Raising a lower bound with dressed operators: one Si–O σ bond and two lone pairs of the molecule C=[SiH]O with its Si–O–H7 angle at 85°

The molecule CH₄OSi (SMILES C=[SiH]O), with its Si–O–H7 angle set to 85°. Bond lengths in Å: Si–O 1.63. We keep 6 electrons in 4 atom-centred combinations of RHF/def2-SVP orbitals, and freeze the other 26. They are 1 = sp(Si→O), 2 = sp(O→Si), 3 = p(O), 4 = sp(O).

Let a_p and b_p remove an up and a down electron from orbital p, and E_pq = a_p†a_q + b_p†b_q. Then H = Σ h_pq E_pq + ½ Σ (pq|rs) (E_pq E_rs − δ_qr E_ps) is defined by these rounded integrals, with h_pq = h_qp and (pq|rs) = (qp|rs) = (rs|pq). Any others are set to zero. That can drop small repulsion integrals, apart from their mean field, which we add to h. With that and the rounding, this H is only a model of the active space. Energies are in millihartree.
h11 = −1931, h22 = −4156, h33 = −3771, h44 = −4084, h12 = −398, h14 = −125, h24 = −213
(11|11) = 415, (11|22) = 410, (11|33) = 359, (11|44) = 321, (22|22) = 915, (22|33) = 700, (22|44) = 673, (33|33) = 713, (33|44) = 673, (44|44) = 857
(12|12) = 20, (13|13) = 15, (14|14) = 12, (23|23) = 62, (24|24) = 55, (34|34) = 80
(11|12) = 29, (11|14) = −24, (11|24) = 9, (22|12) = 25, (22|14) = 6, (22|24) = 50, (33|12) = 16, (33|14) = 13, (33|24) = 18, (44|12) = 8, (44|14) = 40, (44|24) = 7
(12|14) = −3, (12|24) = 4, (13|23) = 8, (13|34) = 7, (23|34) = 33

E₀ is the lowest energy of this finite-basis H for 6 electrons with total spin 0. ⟨H⟩ is linear in the moments γ_pq = ⟨E_pq⟩ and Γ(pq|rs) = ⟨E_pq E_rs⟩ − δ_qr γ_ps, the spin-free one- and two-electron reduced density matrices (RDMs). As H is real, we can take the state to be real, with γ_pq = γ_qp and Γ(pq|rs) = Γ(rs|pq) = Γ(qp|sr). Minimizing ⟨H⟩ over all values of the moments that meet a chosen set of necessary conditions is a semidefinite program, and gives a lower bound (the variational 2-RDM method, or bootstrap).

Our operators are the excitations E_pq, the triplet excitations M_pq = √6 b_p†a_q, the singlet pairs S_pq = b_q a_p + b_p a_q, the triplet pairs T_pq = √6 a_q a_p, the hole pairs S† and T†, and c_p = √2 a_p and c†. The square roots only clear fractions. Averaging a state over all directions of its spin leaves γ and Γ unchanged, so we always do so, for trial states too. Then γ and Γ determine the averages of our operators' products. Normal ordering gives
⟨E_pq†E_rs⟩ = δ_pr γ_qs + Γ(qp|rs)
⟨M_pq†M_rs⟩ = 3δ_pr γ_qs − Γ(qp|rs) − 2Γ(qs|rp)
⟨S_pq†S_rs⟩ = Γ(pr|qs) + Γ(ps|qr)
For holes, add 2δ_pq w_rs + 2δ_rs w_pq − δ_ps w_rq − δ_rq w_ps to each Γ(pq|rs), where w = δ − γ.

The N-representability conditions that we impose are:
- Sum rules, two for the number of electrons and one for the total spin: Σ γ_pp = 6, Σ_r Γ(pq|rr) = 5γ_pq and Σ_r Γ(pr|rq) = −γ_pq.
- Box bounds: 0 ≤ γ_pp ≤ 2, 0 ≤ Γ(pp|qq) ≤ 4, and any other γ is within ±1 and Γ within ±2.
- ⟨A†A⟩ ≥ 0 for each single operator A above.
- The square O†O has ⟨O†O⟩ ≥ 0 for every real combination O of the operators in a chosen basis, so that their moment matrix ⟨A†B⟩ is positive semidefinite. It has a block for each type of operator, and the constant 1 counts as type E. Complete blocks give the P (S, T), Q (S†, T†) and G (E, M) conditions. With only two holes, Q alone would already be exact.

This H is small enough to diagonalize, so we do that first. To make a trial state, we take the main kets of the exact lowest state, and optimize and round their amplitudes. This trial state, which we don't normalize, gives an upper bound. In its kets, pq creates the singlet pair a_p†b_q† + a_q†b_p†, and pp creates a_p†b_p†.
ψ = 1000|22 33 44⟩ + 509|12 33 44⟩ + 185|11 33 44⟩ − 13|11 22 33⟩ − 13|11 22 44⟩ − 12|14 22 33⟩ − 8|11 24 33⟩
Its energy is U ≈ −14081.341, and its correlation energy, counted from the determinant of its most occupied natural orbitals, is 4.7. The orbitals hold 0.38, 1.62, 2.00 and 2.00 electrons. By the gap we mean U minus the lower bound, and by a gain or loss a rise or fall of the lower bound. We also solve with complete blocks beforehand, and use that bound and E₀ to judge our progress and decide when to stop.

We start with these operators in the basis:
Complete blocks: T, T†
The bound is then −15488.

The solver's cost grows with the size of the moment matrix, so here we add dressed operators: fixed combinations of up to 5 terms, each of which takes only one row. To find candidates, we take the matrix that each block would have if it were complete, as 1 − θ times its value at the minimizer plus θ times its value in ψ. We search it for small submatrices with a negative eigenvalue, and round the lowest eigenvectors of the most promising. There are three ways to use each: imposing only its own square, adding it to the basis as one operator, so that it can mix with the others in its block, and adding each of its terms separately. Each way includes the one before. At each step we try each candidate as one operator, and keep the one that gains most. Afterwards we compare the three ways for the winner and a random sample of the others. Choices are made before rounding, and ties or very near ties are broken arbitrarily. Gains, losses and computed bounds follow from the rounded gaps, so a very small gain or loss shows as zero. Moments, matrix entries, weights and other diagnostics are each rounded from unrounded values, so they can disagree in the last digits, or show as zero when small. Numbers are computed in floating point unless they are called proved. Proved bounds are rounded outwards, and the windows between them come from the printed numbers, as do percentages. By the minimizer we mean the optimal moments, taken near their analytic centre if they aren't unique.

The dual solution is a certificate: it writes ⟨H⟩ as the bound plus nonnegative terms, such as weighted squares. A term's slack is its value in ψ, so the slacks add up to the gap and show where the bound, or ψ, falls short. In a tight certificate, an operator's square can therefore have a large weight only if the operator nearly annihilates ψ. A certificate's split into squares isn't unique, so squares that we quote in different places can come from different splits.

Step 1. The gap is 1407. We try 16 candidates, and show 5.
Slack in each block or other part of the certificate, leaving out any that rounds to zero: box bounds 1394, single operators 9, T 4.
Terms with most slack, taking at most one from each block: 84(2 − Γ(11|14)) has 168; 80(2 + Γ(34|34)) has 160; 66(2 + Γ(23|43)) has 132.
The minimizer has Γ(12|42) = −2 (0.00 in ψ; coefficient 8 in ⟨H⟩, counting every term with this moment) and Γ(34|34) = −2 (0.00 in ψ; coefficient 80 in ⟨H⟩). For A = S14†, B = S22†, C = S33† and D = S44†,
⟨A†A⟩ = 2 − γ11 − γ44 + Γ(11|44) + Γ(14|41) = 0
⟨A†B⟩ = 2Γ(12|42) = −4, ⟨B†B⟩ = 4 − 4γ22 + 2Γ(22|22) = 0
⟨A†C⟩ = 2Γ(13|43) = −4, ⟨B†C⟩ = 2Γ(23|23) = −4, ⟨C†C⟩ = 4 − 4γ33 + 2Γ(33|33) = 0
⟨A†D⟩ = −2γ14 + 2Γ(14|44) = −4, ⟨B†D⟩ = 2Γ(24|24) = −4, ⟨C†D⟩ = 2Γ(34|34) = −4, ⟨D†D⟩ = 4 − 4γ44 + 2Γ(44|44) = 0
So O = A + B + C + D has ⟨O†O⟩ = −48, against 0.1 in ψ.
θ | O | ⟨O†O⟩ | in ψ | gain from its square | as one operator | as separate terms
0.7 | M42 − 0.9 M21 − 0.8 M24 + 0.6 M12 | −46 | 3.1 | 65 | 65 | 204
0.7 | S11 − 0.9 S14 + 0.8 S12 | −19 | 1.2 | 170 | 170 | 340
0 | S14† + S22† + S33† + S44† | −48 | 0.1 | 308 | 308 | 558
0 | S12† + 0.9 S11† − 0.9 S14† | −21 | 0.4 | 187 | 187 | 358
0.7 | S14† + S33† + S44† | −24 | <0.1 | 176 | 176 | 308
We keep S14† + S22† + S33† + S44†. Since S44† puts an electron into the nearly full sp(O), it nearly annihilates ψ, and its square averages to only 0.0004 there.

Step 2. The gap is 1099. We try 19 candidates, and show 6.
The minimizer has Γ(11|14) = 2 (0.01 in ψ; coefficient −48 in ⟨H⟩), Γ(11|11) = 0, Γ(11|44) = 0.80 and Γ(14|41) = −0.40. For O = S11 − S14,
⟨O†O⟩ = 2Γ(11|11) + [Γ(11|44) + Γ(14|41)] − 4Γ(11|14) = 0.00 + 0.40 − 8.00 = −7.60, against 0.45 in ψ.
θ | O | ⟨O†O⟩ | in ψ | gain from its square | as one operator | as separate terms
0 | E41 − 0.9 E11 − 0.9 E21 + 0.8 E14 − 0.7 E12 | −25 | 4.5 | 75 | 75 | 374
0 | E31 + E34 + 0.9 E23 | −11 | 0.3 | 101 | 101 | 201
0.7 | E31 + E34 + 0.8 E23 | −10 | 0.3 | 101 | 101 | 201
0 | S11 − S14 | −7.6 | 0.45 | 138 | 138 | 144
0 | S14† − S33† − 0.9 S11† − 0.8 S12† − 0.7 S22† | −54 | 0.9 | 261 | 297 | 705
0.7 | S14† − S22† − S33† | −24 | 0.1 | 110 | 120 | 250
We keep S14† − S33† − 0.9 S11† − 0.8 S12† − 0.7 S22†. The operator S22† + 0.5 S12† puts an electron into the bonding combination of sp(O→Si) and sp(Si→O), φ2 + 0.5φ1 (where φ_p is orbital p), which already holds 1.99 electrons. So its square averages to only 0.012 in ψ, against 0.088 for S22† alone.

Step 3. The gap is 802. We try 19 candidates, and show 5.
Terms with most slack: 66(2 + Γ(23|43)) has 132; 60(2 − Γ(24|44)) has 120.
The off-diagonal moments that lower the minimizer's energy most, relative to ψ, are Γ(22|24) = −2 (0.01 in ψ; coefficient 100 in ⟨H⟩), Γ(34|34) = −2 (0.00 in ψ; coefficient 80 in ⟨H⟩) and Γ(23|43) = −2 (0.00 in ψ; coefficient 66 in ⟨H⟩).
The minimizer has Γ(12|42) = 2 (0.00 in ψ; coefficient 8 in ⟨H⟩) and Γ(11|12) = 2 (0.12 in ψ; coefficient 58 in ⟨H⟩). For A = M21, B = M42 and C = M11,
⟨A†A⟩ = 3γ11 − 2Γ(11|22) − Γ(12|21) = 0
⟨A†B⟩ = −3Γ(12|42) = −6, ⟨B†B⟩ = 3γ22 − 2Γ(22|44) − Γ(24|42) = 0
⟨A†C⟩ = −3Γ(11|12) = −6, ⟨B†C⟩ = −Γ(11|24) − 2Γ(12|41) = −6, ⟨C†C⟩ = 3γ11 − 3Γ(11|11) = 1.14
So O = A + B + 0.9C has ⟨O†O⟩ = −33, against 0.3 in ψ.
θ | O | ⟨O†O⟩ | in ψ | gain from its square | as one operator | as separate terms
0 | M21 + M42 + 0.9 M11 | −33 | 0.3 | 87 | 87 | 151
0.7 | M21 + M41 + 0.9 M11 | −33 | 0.3 | 92 | 92 | 204
0 | M21 + 0.9 M11 + 0.8 M41 + 0.8 M42 | −48 | 0.3 | 159 | 159 | 258
0 | S24† + S33† − 0.8 S11† | −19 | 1.7 | 56 | 104 | 338
0.7 | S22† − 0.9 S14† + 0.9 S44† + 0.8 S12† + 0.5 S11† | −38 | 0.2 | 151 | 237 | 408
We keep S22† − 0.9 S14† + 0.9 S44† + 0.8 S12† + 0.5 S11†. The operator S11† + 2.1 S12† puts an electron into the bonding combination of sp(Si→O) and sp(O→Si), φ1 + 2.1φ2, which already holds 2.00 electrons. So its square averages to only 0.012 in ψ, against 2.6 for S11† alone.

Step 4. The gap is 565. We try 20 candidates, and show 6.
Slack by part: box bounds 544, single operators 8, S† 9, T 4.
Terms with most slack: 76(2 − Γ(24|44)) has 151; 66(2 + Γ(23|43)) has 132; 27(2 + Γ(34|34)) has 54.
Off the diagonal, the energy is lowered most by Γ(22|24) = −2 (0.01 in ψ; coefficient 100 in ⟨H⟩), Γ(34|34) = −2 (0.00 in ψ; coefficient 80 in ⟨H⟩) and Γ(23|43) = −2 (0.00 in ψ; coefficient 66 in ⟨H⟩).
The minimizer has Γ(12|14) = 2 (0.01 in ψ; coefficient −6 in ⟨H⟩), Γ(22|24) = −2 (0.01 in ψ; coefficient 100 in ⟨H⟩), Γ(12|12) = 2 (0.24 in ψ; coefficient 20 in ⟨H⟩), Γ(11|11) = 0, Γ(22|22) = 1.25, Γ(22|44) = 3.25 and Γ(24|42) = −1.62. For O = S11 − 0.9 S24 − 0.8 S22,
⟨O†O⟩ = 2Γ(11|11) + 0.81[Γ(22|44) + Γ(24|42)] + 1.28Γ(22|22) − 3.6Γ(12|14) − 3.2Γ(12|12) + 2.88Γ(22|24) = 0.00 + 1.32 + 1.60 − 7.20 − 6.40 − 5.76 = −16.44, against 2.3 in ψ.
θ | O | ⟨O†O⟩ | in ψ | gain from its square | as one operator | as separate terms
0.7 | E32 + E34 + E43 | −12 | <0.1 | 123 | 123 | 214
0 | M42 + 0.9 M24 − 0.7 M33 + 0.7 M44 − 0.6 M22 | −53 | 1.3 | 147 | 147 | 209
0.7 | M21 + M24 − 0.8 M33 + 0.6 M11 + 0.6 M14 | −56 | 0.1 | 78 | 78 | 126
0.7 | M44 + 0.9 M42 + 0.8 M24 | −27 | 0.7 | 156 | 156 | 176
0 | S11 − 0.9 S24 − 0.8 S22 | −16 | 2.3 | 28 | 28 | 34
0 | S24† − S44† | −8.0 | <0.01 | 172 | 200 | 402
We keep S24† − S44†. Since S24† puts an electron into the nearly full sp(O), it nearly annihilates ψ, and its square averages to only 0.0002 there.

Step 5. The gap is 365. We try 18 candidates, and show 5.
Terms with most slack: 65(2 + Γ(23|43)) has 129; 28(2 + Γ(34|34)) has 56; 27(2 + Γ(13|32)) has 33.
Off the diagonal, the energy is lowered most by Γ(34|34) = −2 (0.00 in ψ; coefficient 80 in ⟨H⟩), Γ(23|43) = −2 (0.00 in ψ; coefficient 66 in ⟨H⟩) and Γ(23|34) = −1.99 (−0.01 in ψ; coefficient 66 in ⟨H⟩).
The minimizer has Γ(23|43) = −2 (0.00 in ψ; coefficient 66 in ⟨H⟩), γ22 = 1.64, γ33 = 2, γ44 = 2, Γ(22|44) = 3.29, Γ(24|42) = −1.64 and Γ(33|33) = 2. For O = S24† + S33†,
⟨O†O⟩ = [2 − γ22 − γ44 + Γ(22|44) + Γ(24|42)] + [4 − 4γ33 + 2Γ(33|33)] + 4Γ(23|43) = 0.01 + 0.00 − 8.00 = −7.99, against less than 0.01 in ψ.
θ | O | ⟨O†O⟩ | in ψ | gain from its square | as one operator | as separate terms
0.7 | E34 + E43 + 0.8 E32 + 0.7 E23 | −16 | 0.2 | 90 | 90 | 227
0.7 | S11 − S12 + 0.6 S24 + 0.4 S33 + 0.4 S44 | −28 | 2.1 | 63 | 63 | 176
0 | S24† + S33† | −8.0 | <0.01 | 173 | 214 | 264
0 | S12† − S33† − 0.9 S24† − 0.9 S44† − 0.7 S11† | −50 | 3.7 | 60 | 83 | 336
0.7 | S33† − 0.9 S12† + 0.8 S24† + 0.8 S44† | −31 | 0.5 | 46 | 96 | 336
We keep S24† + S33†.

Step 6. The gap is 150.6. We try 19 candidates, and show 5.
Terms with most slack: 16(2 − Γ(11|12)) has 31; 19(2 + Γ(13|32)) has 24; 12(2 − Γ(14|22)) has 24.
Off the diagonal, the energy is lowered most by Γ(23|23) = −2 (0.00 in ψ; coefficient 62 in ⟨H⟩), Γ(14|33) = −2 (−0.02 in ψ; coefficient 26 in ⟨H⟩), Γ(23|34) = −0.66 (−0.01 in ψ; coefficient 66 in ⟨H⟩) and Γ(12|33) = 0.38 (1.55 in ψ; coefficient 32 in ⟨H⟩).
The minimizer has Γ(14|24) = 2 (0.01 in ψ; coefficient 0 in ⟨H⟩) and Γ(13|34) = −2 (0.01 in ψ; coefficient 14 in ⟨H⟩). For A = M41, B = M33 and C = M24,
⟨A†A⟩ = 3γ11 − 2Γ(11|44) − Γ(14|41) = 0
⟨A†B⟩ = −2Γ(13|34) − Γ(14|33) = 6, ⟨B†B⟩ = 3γ33 − 3Γ(33|33) = 0
⟨A†C⟩ = −3Γ(14|24) = −6, ⟨B†C⟩ = −2Γ(23|34) − Γ(24|33) = 1.99, ⟨C†C⟩ = 3γ44 − 2Γ(22|44) − Γ(24|42) = 1.17
So O = A − 0.8B + 0.7C has ⟨O†O⟩ = −20, against 0.5 in ψ.
θ | O | ⟨O†O⟩ | in ψ | gain from its square | as one operator | as separate terms
0 | M41 − 0.8 M33 + 0.7 M24 | −20 | 0.5 | 17.7 | 17.7 | 47.9
0.7 | M41 − 0.9 M33 + 0.8 M21 + 0.8 M24 | −38 | 0.8 | 33.4 | 33.4 | 105.1
0 | S11 − 0.9 S12 | −6.6 | 0.19 | 30.1 | 30.1 | 32.9
0 | S12† − 0.9 S44† − 0.8 S11† − 0.8 S24† | −24 | 4.4 | 37.7 | 81.5 | 121.4
0.7 | S33† + 0.7 S22† − 0.6 S14† − 0.3 S11† | −12 | 0.1 | 22.9 | 54.4 | 121.4
We keep S12† − 0.9 S44† − 0.8 S11† − 0.8 S24†.

Step 7. The gap is 69.1. We try 12 candidates, and show 5.
Slack by part: box bounds 45, single operators 9, S† 11, T 4.
Off the diagonal, the energy is lowered most by Γ(12|33) = 0.34 (1.55 in ψ; coefficient 32 in ⟨H⟩), Γ(11|14) = 0.58 (0.01 in ψ; coefficient −48 in ⟨H⟩), Γ(13|32) = −2 (−0.78 in ψ; coefficient 16 in ⟨H⟩) and Γ(12|12) = −0.51 (0.24 in ψ; coefficient 20 in ⟨H⟩).
The minimizer has Γ(11|12) = 1.42 (0.12 in ψ; coefficient 58 in ⟨H⟩). For A = E11, B = E12, C = E21 and D = E44,
⟨A†A⟩ = γ11 + Γ(11|11) = 0.38
⟨A†B⟩ = γ12 + Γ(11|12) = 2.20, ⟨B†B⟩ = γ22 + Γ(12|21) = 2.00
⟨A†C⟩ = Γ(11|12) = 1.42, ⟨B†C⟩ = Γ(12|12) = −0.51, ⟨C†C⟩ = γ11 + Γ(12|21) = 0.75
⟨A†D⟩ = Γ(11|44) = 0.75, ⟨B†D⟩ = Γ(12|44) = 1.45, ⟨C†D⟩ = Γ(12|44) = 1.45, ⟨D†D⟩ = γ44 + Γ(44|44) = 4.00
So O = A − 0.7B − 0.7C + 0.2D has ⟨O†O⟩ = −4.2, against 0.13 in ψ.
θ | O | ⟨O†O⟩ | in ψ | gain from its square | as one operator | as separate terms
0 | E11 − 0.7 E12 − 0.7 E21 + 0.2 E44 | −4.2 | 0.13 | 27.3 | 27.3 | 28.1
0 | E31 + E32 | −2.4 | <0.01 | 43.9 | 43.9 | 43.9
0 | M21 + 0.7 M11 − 0.7 M33 + 0.4 M41 | −12 | 0.1 | 38.3 | 38.3 | 53.0
0.7 | M21 − 0.7 M33 + 0.6 M11 | −10 | 0.1 | 42.8 | 42.8 | 45.8
0.7 | M31 − M32 | −7.3 | <0.01 | 43.9 | 43.9 | 43.9
We keep E31 + E32.

If a square averages to −v at the minimizer, forcing it up to zero should raise the bound by about kv²/2, where k is its stiffness. A new operator often gains more than that, since it allows other squares too. One extra solve gives the stiffness of every square: 1/k = gᵀ(∇²Φ)⁻¹g, where g is the gradient of that average with respect to the independent moments, and Φ = −μ Σ log det is the interior-point solver's barrier, summed over the blocks and scalar inequalities, at the central path's point with μ = gap/200. These estimates can be a poor guide, so we leave them out at steps where box bounds account for much of the gap, and out of a step's table if that has an estimate far above the gap.

Step 8. The gap is 25.21. We try 20 candidates, and show 5.
The minimizer has Γ(13|43) = 0.92 (0.00 in ψ; coefficient 14 in ⟨H⟩) and Γ(13|13) = 1.41 (−0.02 in ψ; coefficient 15 in ⟨H⟩). For A = M31, B = M13, C = M43 and D = M34,
⟨A†A⟩ = 3γ11 − 2Γ(11|33) − Γ(13|31) = 0
⟨A†B⟩ = −3Γ(13|13) = −4.23, ⟨B†B⟩ = 3γ33 − 2Γ(11|33) − Γ(13|31) = 4.80
⟨A†C⟩ = −3Γ(13|43) = −2.77, ⟨B†C⟩ = −Γ(13|34) − 2Γ(14|33) = −1.87, ⟨C†C⟩ = 3γ33 − 2Γ(33|44) − Γ(34|43) = 0.00
⟨A†D⟩ = 3γ14 − Γ(13|34) − 2Γ(14|33) = −1.80, ⟨B†D⟩ = −3Γ(13|43) = −2.77, ⟨C†D⟩ = −3Γ(34|34) = −0.01, ⟨D†D⟩ = 3γ44 − 2Γ(33|44) − Γ(34|43) = 0
So O = A + 0.7B + 0.7C + 0.6D has ⟨O†O⟩ = −14, against 2.5 in ψ.
θ | O | ⟨O†O⟩ | in ψ | k | kv²/2 | gain from its square | as one operator | as separate terms
0 | E41 + 0.8 E14 + 0.8 E24 | −3.0 | 0.27 | 0.55 | 2.5 | 2.99 | 2.99 | 4.50
0 | M31 + 0.7 M13 + 0.7 M43 + 0.6 M34 | −14 | 2.5 | 0.012 | 1.2 | 1.10 | 1.10 | 5.89
0.7 | S11 − 0.7 S12 − 0.6 S14 + 0.3 S22 + 0.3 S24 | −2.9 | 0.05 | 1.8 | 7.6 | 6.79 | 6.79 | 14.95
0 | S33† − 0.8 S11† − 0.8 S44† − 0.7 S14† − 0.6 S12† | −13 | 0.7 | 0.023 | 1.9 | 2.70 | 8.69 | 8.69
0.7 | S33† − 0.8 S14† − 0.8 S44† − 0.7 S12† − 0.6 S11† | −13 | 0.2 | 0.024 | 2.0 | 3.96 | 8.69 | 8.69
We keep S33† − 0.8 S11† − 0.8 S44† − 0.7 S14† − 0.6 S12†. The operator S12† + 0.5 S11† puts an electron into the bonding combination of sp(O→Si) and sp(Si→O), φ2 + 0.5φ1, which already holds 1.99 electrons. So its square averages to only 0.0002 in ψ, against 0.67 for S12† alone.

Step 9. The gap is 16.52. We try 16 candidates, and show 5.
Slack by part: S† 12.1, T 4.4.
The minimizer has Γ(13|34) = −0.27 (0.01 in ψ; coefficient 14 in ⟨H⟩) and Γ(33|44) = 3.80 (4.00 in ψ). For A = S13†, B = S34† and C = S23†,
⟨A†A⟩ = 2 − γ11 − γ33 + Γ(11|33) + Γ(13|31) = 0.16
⟨A†B⟩ = −γ14 + Γ(13|34) + Γ(14|33) = −0.41, ⟨B†B⟩ = 2 − γ33 − γ44 + Γ(33|44) + Γ(34|43) = 0
⟨A†C⟩ = −γ12 + Γ(12|33) + Γ(13|32) = −0.24, ⟨B†C⟩ = −γ24 + Γ(23|34) + Γ(24|33) = 0.05, ⟨C†C⟩ = 2 − γ22 − γ33 + Γ(22|33) + Γ(23|32) = 0
So O = A + B + 0.5C has ⟨O†O⟩ = −0.85, against 0 in ψ.
θ | O | ⟨O†O⟩ | in ψ | k | kv²/2 | gain from its square | as one operator | as separate terms
0 | E41 + 0.9 E21 − 0.6 E11 − 0.5 E22 + 0.4 E12 | −0.70 | 0.032 | 33 | 8.1 | 6.88 | 6.88 | 16.33
0 | E23 + 0.9 E43 + 0.6 E13 | −0.46 | 0.030 | 45 | 4.8 | 12.43 | 12.55 | 15.24
0 | M41 − 0.8 M33 + 0.5 M21 + 0.3 M11 | −1.3 | 0.01 | 7.4 | 6.3 | 5.57 | 5.57 | 16.50
0 | S13† + S34† + 0.5 S23† | −0.85 | 0 | 18 | 6.5 | 6.25 | 6.25 | 16.52
0 | S23† + 0.7 S13† | −0.26 | 0 | 150 | 5.1 | 13.43 | 13.43 | 13.60
We keep S23† + 0.7 S13†.

Step 10. The gap is 3.09. We try 11 candidates, and show 5.
Slack by part: S† 1.24, T 1.85.
Terms with most slack: the square of T12 − 0.62 T14 + 0.35 T24 with weight 98 has 1.8; the square of S24† − 0.75 S14† + 0.63 S22† + 0.37 S33† + … with weight 127 has 1.2.
The minimizer has Γ(13|34) = −0.26 (0.01 in ψ; coefficient 14 in ⟨H⟩) and γ14 = 0.10 (−0.01 in ψ; coefficient −250 in ⟨H⟩). For A = S13† and B = S34†,
⟨A†A⟩ = 2 − γ11 − γ33 + Γ(11|33) + Γ(13|31) = 0.02
⟨A†B⟩ = −γ14 + Γ(13|34) + Γ(14|33) = −0.32, ⟨B†B⟩ = 2 − γ33 − γ44 + Γ(33|44) + Γ(34|43) = 0
So O = A + B has ⟨O†O⟩ = −0.62, against 0 in ψ.
θ | O | ⟨O†O⟩ | in ψ | k | kv²/2 | gain from its square | as one operator | as separate terms
0 | E41 − 0.7 E11 − 0.6 E22 + 0.6 E33 + 0.2 E14 | −0.43 | 0.065 | 24 | 2.2 | 1.77 | 1.77 | 2.41
0.7 | E41 − 0.6 E11 − 0.5 E22 + 0.5 E33 | −0.32 | 0.004 | 54 | 2.8 | 2.27 | 2.27 | 2.40
0 | M41 − 0.7 M33 + 0.6 M11 − 0.3 M12 | −1.2 | <0.01 | 4.1 | 3.0 | 2.36 | 2.36 | 2.45
0 | M33 − M41 | −0.92 | 0.001 | 6.8 | 2.9 | 2.39 | 2.39 | 2.41
0 | S13† + S34† | −0.62 | 0 | 15 | 2.9 | 2.39 | 2.74 | 3.09
We keep S13† + S34†.

Step 11. The gap is 0.354. We try 18 candidates, and show 4.
Terms with most slack: the square of T12 − 0.43 T14 + 0.2 T24 with weight 105 has 0.21; the square of S33† + 0.91 S24† + 0.6 S14† + 0.35 S44† + … with weight 116 has 0.15.
The minimizer has Γ(13|34) = 0.016 (0.010 in ψ; coefficient 14 in ⟨H⟩) and Γ(11|44) = 0.760 (0.756 in ψ). For A = M33 and B = M41,
⟨A†A⟩ = 3γ33 − 3Γ(33|33) = 0
⟨A†B⟩ = −2Γ(13|34) − Γ(14|33) = −0.014, ⟨B†B⟩ = 3γ11 − 2Γ(11|44) − Γ(14|41) = 0.001
So O = A + B has ⟨O†O⟩ = −0.027, against 0.0009 in ψ.
θ | O | ⟨O†O⟩ | in ψ | k | kv²/2 | gain from its square | as one operator | as separate terms
0 | M33 + M41 | −0.027 | 0.0009 | 230 | 0.084 | 0.278 | 0.278 | 0.279
0 | S12 − S14 − 0.8 S11 + 0.5 S24 − 0.4 S22 | −0.017 | 0.011 | 220 | 0.032 | 0.061 | 0.061 | 0.190
0 | S34† − 0.7 S13† + 0.7 S23† | −0.026 | 0 | 350 | 0.12 | 0.353 | 0.353 | 0.353
0.7 | c4† + 0.3 c2† + 0.14 c1† | −0.0011 | 0.00018 | 120000 | 0.073 | 0.226 | 0.226 | 0.234
We keep S34† − 0.7 S13† + 0.7 S23†.

With 11 dressed operators, the bound is −14081.342 and the gap is 0.001. We stop here, because little is left to gain in this way. The operators' squares alone would leave a gap of 436, and their separate terms (12 operators) would leave 0.001.
For comparison, a greedy search with up to 11 plain operators picks these, with the gap after each: S14†, S22†, S33† and S44† → 849; S24† → 529; S11† → 292.0; S12† → 29.23; S13† and S23† → 2.922; S34† → 0.001.

Completing every block, which gives all of P, Q and G, would leave a gap of 0.001. Adding the T1 and T2 conditions as well, ⟨O†O + OO†⟩ ≥ 0 for every cubic O, would leave 0.001.

The sum-of-squares certificate for the conditions that we chose, rounded to rational numbers and verified in exact arithmetic, proves E₀ ≥ −14081.343. These are some of its main squares:
weight | operator | slack
499 | S24† + 0.51 S22† − 0.34 S44† + 0.26 S14† + … | 0.0001
325 | S24† + 0.69 S44† − 0.44 S22† + 0.31 S33† + … | 0.0003
199 | S12† − 0.63 S33† + 0.6 S14† + 0.47 S11† + … | <0.0001
167 | S44† − 0.84 S14† + 0.69 S22† − 0.42 S33† + … | 0.001
150 | S12† − 0.79 S14† + 0.79 S33† + 0.56 S22† + … | <0.0001
119 | S14† + 0.92 S22† + 0.91 S33† + 0.86 S44† + … | <0.0001
To see why S12† and S11† go together, note that S12†|12 33 44⟩ = −S11†|22 33 44⟩. These kets have amplitudes 509 and 1000 in ψ, so they cancel in S12† + 0.51 S11†. Its square averages to less than 0.0001 in ψ, against 0.67 for S12† alone.

With the trial state, we have proved −14081.343 ≤ E₀ ≤ −14081.341, a window of 0.002, or 0.043% of ψ's correlation energy. Our earlier diagonalization gave E₀ ≈ −14081.342, so the lower bound is off by 0.001 and the upper by 0.001.